Ground-state bootstrap of a Fermi–Pasta–Ulam–Tsingou chain with fixed ends

On the whole of ℝ³, with ħ = 1, H = ½(p_x² + p_y² + p_z²) + V and
  V = 0.5[x² + (y − x)² + (z − y)² + z²] + 0.1[x³ + (y − x)³ + (z − y)³ − z³] + 0.25[x⁴ + (y − x)⁴ + (z − y)⁴ + z⁴] − y².
Bound the ground energy E₀ on both sides.

Bounds, including derived ones, are rounded outwards (lower ones down, upper ones up). Widths, growth factors and percentages come from the printed numbers, and keep two significant digits.

Expanded, V = 0.5x⁴ − x³y + 1.5x²y² − xy³ + 0.5y⁴ − y³z + 1.5y²z² − yz³ + 0.5z⁴ + 0.3x²y − 0.3xy² + 0.3y²z − 0.3yz² + x² − xy − yz + z². The ground state is invariant under (x, y, z) → (−z, −y, −x). The partial derivatives of V are
  V_x = 2x³ − 3x²y + 3xy² − y³ + 0.6xy − 0.3y² + 2x − y
  V_y = −x³ + 3x²y − 3xy² + 2y³ − 3y²z + 3yz² − z³ + 0.3x² − 0.6xy + 0.6yz − 0.3z² − x − z
  V_z = −y³ + 3y²z − 3yz² + 2z³ + 0.3y² − 0.6yz − y + 2z
Stationarity, ⟨[H, O]⟩ = 0, gives
  O = xp_x: ⟨p_x²⟩ = 2⟨x⁴⟩ − 3⟨x³y⟩ + 3⟨x²y²⟩ − ⟨xy³⟩ + 0.6⟨x²y⟩ − 0.3⟨xy²⟩ + 2⟨x²⟩ − ⟨xy⟩
  O = yp_y: ⟨p_y²⟩ = −⟨x³y⟩ + 3⟨x²y²⟩ − 3⟨xy³⟩ + 2⟨y⁴⟩ − 3⟨y³z⟩ + 3⟨y²z²⟩ − ⟨yz³⟩ + 0.3⟨x²y⟩ − 0.6⟨xy²⟩ + 0.6⟨y²z⟩ − 0.3⟨yz²⟩ − ⟨xy⟩ − ⟨yz⟩
  O = p_x: 2⟨x³⟩ − 3⟨x²y⟩ + 3⟨xy²⟩ − ⟨y³⟩ + 0.6⟨xy⟩ − 0.3⟨y²⟩ + 2⟨x⟩ − ⟨y⟩ = 0
  O = xp_y − yp_x: −⟨x⁴⟩ + ⟨x³y⟩ − ⟨xy³⟩ − 3⟨xy²z⟩ + 3⟨xyz²⟩ − ⟨xz³⟩ + ⟨y⁴⟩ + 0.3⟨x³⟩ − 0.6⟨x²y⟩ − 0.6⟨xy²⟩ + 0.6⟨xyz⟩ − 0.3⟨xz²⟩ + 0.3⟨y³⟩ − ⟨x²⟩ − 2⟨xy⟩ − ⟨xz⟩ + ⟨y²⟩ = 0
  O = yp_z − zp_y: ⟨x³z⟩ − 3⟨x²yz⟩ + 3⟨xy²z⟩ − ⟨y⁴⟩ + ⟨y³z⟩ − ⟨yz³⟩ + ⟨z⁴⟩ − 0.3⟨x²z⟩ + 0.6⟨xyz⟩ + 0.3⟨y³⟩ − 0.6⟨y²z⟩ − 0.6⟨yz²⟩ + 0.3⟨z³⟩ + ⟨xz⟩ − ⟨y²⟩ + 2⟨yz⟩ + ⟨z²⟩ = 0
So E₀ = ⟨ε⟩, with ε = 1.5x⁴ − 3x³y + 4.5x²y² − 3xy³ + 1.5y⁴ − 3y³z + 4.5y²z² − 3yz³ + 1.5z⁴ + 0.75x²y − 0.75xy² + 0.75y²z − 0.75yz² + 2x² − 2xy − 2yz + 2z².

Every state has ⟨O†O⟩ ≥ 0, and the ground state also has ⟨O†[H, O]⟩ ≥ 0, as O cannot lower its energy. For O = ∂_x + W, with a polynomial W, these are ⟨P⟩ ≥ 0 and ⟨N⟩ ≥ 0, where
  P = xV_x + W² − W_x, N = ½V_xx − 2WV_x + 0.5|∇W|², and likewise in the other variables.

From below:
  O = ∂_x + 1.8x − 0.8y − 0.2z + 0.1xy − 0.1y²: P₁ = 2x⁴ − 3x³y + 3.01x²y² − 1.02xy³ + 0.01y⁴ + 0.96x²y − 0.82xy² − 0.04xyz + 0.16y³ + 0.04y²z + 5.24x² − 3.88xy − 0.72xz + 0.64y² + 0.32yz + 0.04z² − 0.1y − 1.8
  O = ∂_y − 0.8x + 0.9y − 0.8z: P₂ = −x³y + 3x²y² − 3xy³ + 2y⁴ − 3y³z + 3y²z² − yz³ + 0.3x²y − 0.6xy² + 0.6y²z − 0.3yz² + 0.64x² − 2.44xy + 1.28xz + 0.81y² − 2.44yz + 0.64z² − 0.9
  O = ∂_z − 0.2x − 0.8y + 1.8z + 0.1y² − 0.1yz: P₃ = 0.01y⁴ − 1.02y³z + 3.01y²z² − 3yz³ + 2z⁴ − 0.04xy² + 0.04xyz − 0.16y³ + 0.82y²z − 0.96yz² + 0.04x² + 0.32xy − 0.72xz + 0.64y² − 3.88yz + 5.24z² + 0.1y − 1.8
  ε − 0.5P₁ − 0.5P₂ − 0.5P₃ = 0.5x⁴ − x³y + 1.495x²y² − 0.99xy³ + 0.49y⁴ − 0.99y³z + 1.495y²z² − yz³ + 0.5z⁴ + 0.12x²y − 0.02xy² + 0.02y²z − 0.12yz² − 0.96x² + xy + 0.08xz − 1.045y² + yz − 0.96z² + 2.25
This is 1.1 plus a sum of squares, whose exact Gram matrix has size 9.
Hence E₀ ≥ 1.1.

From above:
  O = ∂_x + 2.9x − 0.2y − 0.2z: N₄ = −11.6x⁴ + 18.2x³y + 0.8x³z − 18.6x²y² − 1.2x²yz + 7xy³ + 1.2xy²z − 0.4y⁴ − 0.4y³z − 3.48x²y + 1.98xy² + 0.24xyz − 0.12y³ − 0.12y²z − 8.6x² + 3.6xy + 0.8xz + 1.1y² − 0.4yz + 0.3y + 5.245
  O = ∂_y − 0.2x + 2.5y − 0.2z: N₅ = −0.4x⁴ + 6.2x³y − 0.4x³z − 16.2x²y² + 1.2x²yz + 15.8xy³ − 2.4xy²z + 1.2xyz² − 0.4xz³ − 10y⁴ + 15.8y³z − 16.2y²z² + 6.2yz³ − 0.4z⁴ + 0.12x³ − 1.74x²y + 0.12x²z + 3xy² − 0.12xz² − 3y²z + 1.74yz² − 0.12z³ + 1.1x² + 2xy − 0.8xz + 3y² + 2yz + 1.1z² − 0.3x + 0.3z + 3.165
  O = ∂_z − 0.2x − 0.2y + 2.9z: N₆ = −0.4xy³ + 1.2xy²z − 1.2xyz² + 0.8xz³ − 0.4y⁴ + 7y³z − 18.6y²z² + 18.2yz³ − 11.6z⁴ + 0.12xy² − 0.24xyz + 0.12y³ − 1.98y²z + 3.48yz² − 0.4xy + 0.8xz + 1.1y² + 3.6yz − 8.6z² − 0.3y + 5.245
  −ε − 0.17N₄ − 0.18N₅ − 0.17N₆ = 0.544x⁴ − 1.21x³y − 0.064x³z + 1.578x²y² − 0.012x²yz − 0.966xy³ + 0.024xy²z − 0.012xyz² − 0.064xz³ + 0.436y⁴ − 0.966y³z + 1.578y²z² − 1.21yz³ + 0.544z⁴ − 0.0216x³ + 0.1548x²y − 0.0216x²z − 0.147xy² + 0.0216xz² + 0.147y²z − 0.1548yz² + 0.0216z³ − 0.736x² + 1.096xy − 0.128xz − 0.914y² + 1.096yz − 0.736z² + 0.054x − 0.054z − 2.353
This is −3.06 plus a sum of squares, whose exact Gram matrix has size 9.
Hence E₀ ≤ 3.06.

Give weight 1 to x, y and z and weight 2 to each momentum. Both conditions, for all O up to a total weight, and stationarity, for products of two such O, form a semidefinite program in the moments. Its least and greatest ⟨H⟩ bound E₀, and its duals are checked exactly. The width between the bounds is relative to the zero-point energy, E₀ − min V ≈ 3.03.

constraints | free moments | lower | upper | width | seconds
⟨V⟩ with position moments only | 18 | −1.0001 | none | — | 0.01
weight 2, without ⟨O†[H, O]⟩ ≥ 0 | 16 | 1.25 | none | — | 0.02
weight 2 (13 operators) | 24 | 1.25 | 2.70 | 0.48 | 0.04
weight 3 (32 operators) | 68 | 2.0235 | 2.107 | 0.028 | 0.2
weight 4 (71 operators) | 135 | 2.029648 | 2.0314 | 5.8×10⁻⁴ | 3
weight 5 (140 operators) | 274 | 2.02974482 | 2.0297518 | 2.3×10⁻⁶ | 45

Trial states give E₀ ≤ 2.45 (Hartree product) and E₀ ≤ 2.02974539 (24 oscillator states a variable). The bootstrap's upper bound passes the first at weight 3.

With constraints left out at weight 3, each bound's distance from the opposite end of the best interval, [2.02974482, 2.02974539], grows by the factor in brackets:

restriction | lower | upper
momenta appear in no product | 2.014 (×2.5) | 2.45 (×5.4)
no O above weight 2 mixes variables | 1.80 (×37) | 2.27 (×3.1)
⟨O†O⟩ only without momenta | 0.64 (×220) | 2.47 (×5.7)
⟨O†[H, O]⟩ ≥ 0 only to weight 2, stationarity kept | 1.25 (×120) | 2.70 (×8.7)
no O of weight 3 acts on y | 1.77 (×42) | 2.23 (×2.6)

The same constraints bound other means. The further columns are uncertified.

mean of | certified at weight 3 | a loose optimum at weight 2, without ⟨O†[H, O]⟩ ≥ 0 | Hartree product state
x | [−0.002, 0.015] | 0.0040 | 0.028
x² | [0.38, 0.50] | 0.97 | 0.24
y² | [0.75, 1.17] | 2.98 | 0.29
xy | [0.31, 0.54] | 1.44 | 0.00034
xz | [0.15, 0.27] | 0.72 | −0.00036
x⁴ | [0.44, 0.62] | 0.93 | 0.17
p_x² | [0.994, 1.062] | 0.92 | 1.03

O = 0.62x + y + 0.62z − 0.01x² + 0.01xy − 0.01yz + 0.01z² − 0.05x³ − 0.05z³ has zero mean, ⟨O[H, O]⟩ ≤ 0.8225 and ⟨O²⟩ ≥ 1.8177, so E₁ − E₀ ≤ 0.453 (diagonalization gives 0.364). A Gaussian with variances 0.24, 0.28 and 0.24, centred at (0.02, 0, −0.02), gives E₀ ≤ 2.459, above the best upper bound by 14% of the zero-point energy. The harmonic approximation min V + ½Σω, with min V ≈ −1 and ω ≈ 1.12, 2.75, 3.63, gives 2.75, which is provably too high.